The mixture A₁₀B₄ in a one-dimensional trap, with contact forces

Ten bosons A of mass 1 and four bosons B of mass 2 move in ℝ, each with p²/2m + ½mx² (ħ = ω = 1). A pair at distance r has V = 0.2δ(r) for AA, V = 0.2δ(r) for AB and V = 0.1δ(r) for BB. E is the ground-state energy.

Bounds, including those on the pairs' levels, are rounded outwards (lower ones down, upper ones up). The gap and its percentage come from the printed numbers.

The total mass is 10 + 8 = 18. Post's identity makes H − 1/2 a sum of pair terms ½wp² + ½kr² + V, with k = mm′/18 and w = (m + m′)²/(18mm′). For gδ(r) the lowest level is η√(wk), where 2Γ(¾ − η/2)/Γ(¼ − η/2) = −γ and γ = g/(w³k)^¼.
pair | number | k | w | √(wk) | γ | η | level ≥
AA | 45 | 1/18 | 2/9 | 0.1111 | 1.273 | 0.9581 | 0.1064
AB | 40 | 1/9 | 1/4 | 0.16667 | 0.979796 | 0.88738 | 0.1478
BB | 6 | 2/9 | 2/9 | 0.2222 | 0.4500 | 0.7140 | 0.1586
So E ≥ 0.5 + 45 × 0.1064 + 40 × 0.1478 + 6 × 0.1586 = 12.1516.

The internal kinetic energy of A₁₀ and B₄ can be reshared, since any normalized mix of pᵢ − P/N, pⱼ − P′/N′ and two species' relative momentum is conjugate to r, with P and P′ their total momenta. A share s from N bosons of total mass M gives like pairs w = 4s/M, and n unlike pairs √w = Σ√(s(N − 1)²/Mn) + √((M + M′)²/18MM′n). A gives 0.59 (was 5/9) to AA and 0.41 (was 4/9) to AB; B gives 0.61 (was 5/9) to AB and 0.39 (was 4/9) to BB (20 ms to optimize).
pair | w, rounded down | √(wk) | γ | η | level ≥
AA | 0.59 × 2/5 ≥ 0.23600 | 0.1145 | 1.2166 | 0.9456 | 0.1082
AB | [√(0.41 × 81/400) + √(0.61 × 9/320) + √(9/1600)]² ≥ 0.24415 | 0.1647 | 0.99735 | 0.8920 | 0.1469
BB | 0.39 × 1/2 ≥ 0.19500 | 0.2082 | 0.4963 | 0.7321 | 0.1524
Now E ≥ 0.5 + 45 × 0.1082 + 40 × 0.1469 + 6 × 0.1524 = 12.1594.

From above take exp(−½Σar²), with a = 0.032 for AA, 0.073 for AB and 0.19 for BB. A pair has ⟨r²⟩ = (1/2)R and ⟨δ⟩ = 1/√(πR), where R is its resistance in a network of conductances a. Modes within A have stiffness 10 × 0.032 + 4 × 0.073 = 0.612 and within B have stiffness 10 × 0.073 + 4 × 0.19 = 1.49. Energies are rounded up.
pair | R | (1/4)a(1/m + 1/m′) | (1/4)kR | ⟨V⟩ | all such pairs
AA | 2/0.612 ≈ 3.268 | 0.0160 | 0.0454 | 0.0625 | 5.5755
AB | (9/10)/0.612 + (3/4)/1.49 + 1/2.920 ≈ 2.316 | 0.0274 | 0.0644 | 0.0742 | 6.6400
BB | 2/1.49 ≈ 1.3423 | 0.0475 | 0.0746 | 0.0487 | 1.0248
With the centre of mass, E ≤ 13.7403.

So 12.1594 ≤ E ≤ 13.7403. The gap 1.5809 is 26% of the trial state's Σ|⟨V⟩| = 6.07, and resharing gained little. Gaussians of the unrounded widths overshoot the reshared levels by totals of 0.7989 for AA, 0.7220 for AB and 0.0433 for BB, leaving 0.0167 for the trial state's extra kinetic energy and rounding.

Changing only AB gives:
V for AB | A's share to AB | Post | reshared | upper
−0.2δ(r) | 0.67 | 4.111 | 4.735 | 7.136
0.1δ(r) | 0.37 | 11.103 | 11.115 | 12.216
0.4δ(r) | 0.5 | 13.427 | 13.469 | 16.548